Ground state of a quantum graph with one independent loop and four Dirichlet ends

The wires are AB, BC, BD, CF, CJ, DE, EG, EH, GI, IJ, DO, GO, IO, JO of length 1. On each, the Hamiltonian is −d²/dx². At an end marked O, ψ = 0. At the vertices A to J, ψ is continuous and its outgoing slopes add up to zero. Bound the lowest level λ₁.

Bounds are rounded outwards (lower ones down, upper ones up), and the tabulated energies are rounded up. Gaps come from the printed bounds.

The total length is 14, and cutting AB, CF or EH would isolate a part from O, so rearrangement onto an interval with one free end gives λ₁ ≥ π²/784 ≥ 0.0125.

The torsion function w solves −w″ = 1. Its vertex values, named after the vertices, obey Σ(own − neighbour's)/ℓ = Σℓ/2, summed over a vertex's wires, of lengths ℓ:

2A − 2B = 1
−2A + 6B − 2C − 2D = 3
−2B + 6C − 2F − 2J = 3
−2B + 6D − 2E = 3
−2D + 6E − 2G − 2H = 3
−2C + 2F = 1
−2E + 6G − 2I = 3
−2E + 2H = 1
−2G + 6I − 2J = 3
−2C − 2I + 6J = 3

So (A, B, C, D, E, F, G, H, I, J) = (374, 343, 329, 233, 263, 360, 169, 294, 151, 191)/62.

wire | ℓ | w, with x from the first end | maximum | ∫w | ∫w²
AB | 1 | 187/31 − x²/2 | 187/31 at A | 5.866 | 34.43
BC | 1 | 343/62 + 17x/62 − x²/2 | 5.570 at x = 17/62 | 5.503 | 30.29
BD | 1 | 343/62 − 79x/62 − x²/2 | 5.532 at B | 4.728 | 22.62
CF | 1 | 329/62 + x − x²/2 | 180/31 at F | 5.640 | 31.83
CJ | 1 | 329/62 − 107x/62 − x²/2 | 5.306 at C | 4.277 | 18.71
DE | 1 | 233/62 + 61x/62 − x²/2 | 4.242 at x = 61/62 | 49/12 | 16.69
EG | 1 | 263/62 − 63x/62 − x²/2 | 4.242 at E | 3.567 | 12.92
EH | 1 | 263/62 + x − x²/2 | 147/31 at H | 4.575 | 20.96
GI | 1 | 169/62 + 13x/62 − x²/2 | 2.748 at x = 13/62 | 2.664 | 7.11
IJ | 1 | 151/62 + 71x/62 − x²/2 | 3.081 at J | 2.841 | 8.11
DO | 1 | 233/62 − 101x/31 − x²/2 | 3.758 at D | 1.962 | 5.03
GO | 1 | 169/62 − 69x/31 − x²/2 | 2.726 at G | 1.446 | 2.71
IO | 1 | 151/62 − 60x/31 − x²/2 | 2.435 at I | 1.301 | 2.19
JO | 1 | 191/62 − 80x/31 − x²/2 | 3.081 at J | 1.624 | 3.43

For a positive function, the least value of −w″/w is a lower bound (Barta), so λ₁ ≥ 1/max w ≥ 0.1657. As a trial state, w gives λ₁ ≤ ∫w/∫w² ≈ 50.08/217.0, at most 0.2308.

Grounding one more vertex (ψ = 0 there) gives a lowest level of at most λ₂. The new torsion function peaks at 58/15 for A, 3.179 for B, 3.664 for C, 153/38 for D, 4.776 for E, 29/7 for F, 5.266 for G, 58/11 for H, 5.331 for I and 4.515 for J. With B grounded it has A = 1/2, C = 483/262, D = 365/262, E = 351/131, F = 307/131, G = 515/262, H = 833/262, I = 225/131, J = 221/131 and peaks at H, so Barta gives λ₂ ≥ 0.314.

With more digits, the energy of w is 50.078/217.01 ≈ 0.23076, and its variance is 14/217.01 − 0.23076² ≈ 0.01126. Temple's bound is 0.23076 − 0.01126/(0.314 − 0.23076), so λ₁ ≥ 0.0954, no better than Barta's 0.1657. Each further step solves −v″ = w and replaces w by v. The table gives its energy and variance, and Temple's bound both with λ₂ ≥ 0.314 and with λ₂ ≥ 0.555, which an exact count of levels proves.

step | upper | variance | lower, with 0.314 | with 0.555 | smaller gap/upper | time so far
1 | 0.2308 | 0.01126 | 0.0954 | 0.1960 | 15% | <1 ms
2 | 0.223386 | 0.000327 | 0.21977 | 0.22239 | 0.45% | 2 ms
3 | 0.22279 | 3.4×10⁻⁵ | 0.22241 | 0.22268 | 0.049% | 4 ms
4 | 0.222713 | 4.7×10⁻⁶ | 0.222661 | 0.222698 | 0.0067% | 6 ms